Sturmian bounds for LiHeH₄⁸⁺ as a piece of the triangular lattice

Nuclei 1–6, of charges 1, 3, 1, 2, 1, 1, are fixed in the xy plane at (0,0), (2,0), (3,1), (4,2), (6,2) and (8,2), with x in units of 0.3 and y in units of 0.3√3. An electron in ℝ³, at distances r₁, …, r₆ from them, has H = −½Δ − 1/r₁ − 3/r₂ − 1/r₃ − 2/r₄ − 1/r₅ − 1/r₆ in atomic units. We enclose its ground energy E.

Bounds are rounded outwards (lower ones down, upper ones up), and the ratios Mv/v up for E's lower bound and down for its upper one. Gaps and percentages of −E come from the printed bounds.

The point group is Cs, and no two sites are equivalent. The table gives the distances Rᵢⱼ, the potential of the other charges Zⱼ, and ⟨H⟩ (rounded up) in each nucleus's own 1s orbital. Distances, overlaps and matrices are shown rounded, but used unrounded.
site | to 1 | to 2 | to 3 | to 4 | to 5 | to 6 | Σ Zⱼ/Rᵢⱼ | 1s energy
1 | 0 | 0.6 | 1.04 | 1.59 | 2.08 | 2.62 | 8.09 | −5.76
2 | 0.6 | 0 | 0.6 | 1.2 | 1.59 | 2.08 | 6.11 | −10.3
3 | 1.04 | 0.6 | 0 | 0.6 | 1.04 | 1.59 | 10.9 | −6.81
4 | 1.59 | 1.2 | 0.6 | 0 | 0.6 | 1.2 | 7.30 | −8.53
5 | 2.08 | 1.59 | 1.04 | 0.6 | 0 | 0.6 | 8.33 | −5.95
6 | 2.62 | 2.08 | 1.59 | 1.2 | 0.6 | 0 | 5.79 | −5.00
Site 2 gives E ≤ −10.3, and merging all 9 units of charge gives E ≥ −40.5.

In the inner product of −½Δ + k²/2, k/rᵢ = Σₙ Pᵢₙ/n, where Pᵢₙ projects on the n² Sturmians of shell n about site i (hydrogen orbitals, all with exponent k). So H ≥ −k²/2 exactly when K = Σ ZᵢPᵢₙ/n is at most k (Birman–Schwinger). Past shell N, replacing 1/n by 1/(N+1) raises K and gives a lower bound on E, while replacing it by 0 gives an upper bound. As Σₙ Pᵢₙ = 1, either leaves a finite matrix.

For N = 1, K ≤ 4.5 + ½Σ ZᵢPᵢ₁, and that sum's nonzero eigenvalues are those of Mᵢⱼ = S(Rᵢⱼ)Zⱼ, with the overlap S(R) = (1+kR)e^(−kR). For a positive v, the top one lies between the least and greatest (Mv)ᵢ/vᵢ (Collatz–Wielandt). At k = 6.1, S(0.6) = 0.120, S(1.04) = 0.013, S(1.2) = 0.0055, S(1.59) = 0.00067 and the rest are under 0.0005. Here are M and a v:
M | 1 | 2 | 3 | 4 | 5 | 6 | v | Mv/v
1 | 1 | 0.360 | 0.013 | 0.001 | <0.001 | <0.001 | 1 | 1.734
2 | 0.120 | 3 | 0.120 | 0.011 | 0.001 | <0.001 | 2 | 3.126
3 | 0.013 | 0.360 | 1 | 0.240 | 0.013 | 0.001 | 1 | 1.986
4 | 0.001 | 0.017 | 0.120 | 2 | 0.120 | 0.006 | 1 | 2.280
5 | <0.001 | 0.002 | 0.013 | 0.240 | 1 | 0.120 | 1 | 1.377
6 | <0.001 | <0.001 | 0.001 | 0.011 | 0.120 | 1 | 1 | 1.132
So K ≤ 4.5 + 3.126/2 ≤ 6.1, and E ≥ −18.605.
For the upper bound, K ≥ Σ ZᵢPᵢ₁. At k = 3.45, S(0.6) = 0.387, S(1.04) = 0.127, S(1.2) = 0.082, S(1.59) = 0.027, S(2.08) = 0.0063 and S(2.62) = 0.0012. Here are M and a v:
M | 1 | 2 | 3 | 4 | 5 | 6 | v | Mv/v
1 | 1 | 1.162 | 0.127 | 0.054 | 0.006 | 0.001 | 5 | 3.510
2 | 0.387 | 3 | 0.387 | 0.164 | 0.027 | 0.006 | 10 | 3.477
3 | 0.127 | 1.162 | 1 | 0.775 | 0.127 | 0.027 | 6 | 3.451
4 | 0.027 | 0.246 | 0.387 | 2 | 0.387 | 0.082 | 3 | 3.767
5 | 0.006 | 0.081 | 0.127 | 0.775 | 1 | 0.387 | 1 | 4.931
6 | 0.001 | 0.019 | 0.027 | 0.164 | 0.387 | 1 | 0 | –
So K reaches 3.451 ≥ 3.45, and E ≤ −5.95125.

More shells, with k tuned, give these bounds in interval arithmetic. Only functions invariant under Cs are needed, as the ground state is positive.
N | functions | tail 9/(N+1) | lower | upper | gap/(−E) | time
1 | 6 | 9/2 | −18.2 | −6.0 | 114% | 60 ms
2 | 24 | 3 | −13.4 | −7.8 | 52% | 40 ms
3 | 60 | 9/4 | −11.9 | −9.1 | 26% | 60 ms
4 | 120 | 9/5 | −11.3 | −9.8 | 14% | 80 ms
6 | 336 | 9/7 | −10.91 | −10.46 | 4.2% | 0.2 s
8 | 720 | 1 | −10.83 | −10.63 | 1.9% | 0.9 s
11 | 1716 | 3/4 | −10.784 | −10.707 | 0.72% | 5.9 s
From N = 6 to 11 the gap falls like N^−2.9. The upper bound passes site 2's −10.3 by N = 6. An uncertified Ritz calculation in 312 Gaussians gives −10.756.

A cut only misprices the weight beyond it. Here, uncertified, are the N = 11 trial state's weights ⟨Pᵢₙ⟩ in percent, the Gaussians' ⟨1/rᵢ⟩ = −∂E/∂Zᵢ, and the same derivative of the N = 2 lower bound.
site | n=1 | 2 | 3 | 4 | 5 | 6 | 7 | 8 | n>8 | ⟨1/rᵢ⟩ | at N=2
1 | 10.5 | 34.7 | 34.5 | 11.0 | 3.7 | 1.9 | 1.0 | 0.6 | 2.1 | 1.44 | 1.97
2 | 72.0 | 19.1 | 5.5 | 2.2 | 0.6 | 0.2 | 0.1 | 0.1 | 0.2 | 2.82 | 4.54
3 | 31.5 | 37.9 | 21.8 | 2.9 | 2.3 | 1.1 | 0.5 | 0.3 | 1.7 | 1.93 | 2.03
4 | 8.1 | 15.0 | 25.0 | 24.8 | 11.5 | 5.1 | 3.0 | 1.8 | 5.7 | 1.11 | 1.59
5 | 1.3 | 5.9 | 14.5 | 22.3 | 22.3 | 12.6 | 6.3 | 4.1 | 10.7 | 0.762 | 1.55
6 | 0.1 | 0.6 | 3.5 | 10.5 | 19.2 | 21.6 | 14.9 | 7.9 | 21.7 | 0.537 | 1.54
So ⟨−½Δ⟩ ≈ −10.76 + 1.44 + 3×2.82 + 1.93 + 2×1.11 + 0.762 + 0.537 ≈ 4.6. Cutting only some sites from 8 shells to 2 drops the lower bound from −10.83 to −11.46 for {4} (5.9% of −E), −11.43 for {6} (5.6%), −11.28 for {5} (4.2%), −10.93 for {1} (0.93%), −10.89 for {3} (0.56%) and −10.88 for {2} (0.47%).

Changing the charge of {4}, at N = 8:
charge | E
0.5 | [−9.36, −9.16]
1 | [−9.82, −9.62]
1.5 | [−10.31, −10.10]
2 | [−10.83, −10.63]
2.5 | [−11.44, −11.26]
3 | [−12.33, −12.16]
E is concave in it, with slope −⟨1/r₄⟩. So the chords from 2 to 0.5 and 2.5 prove 0.84 ≤ ⟨1/r₄⟩ ≤ 1.62.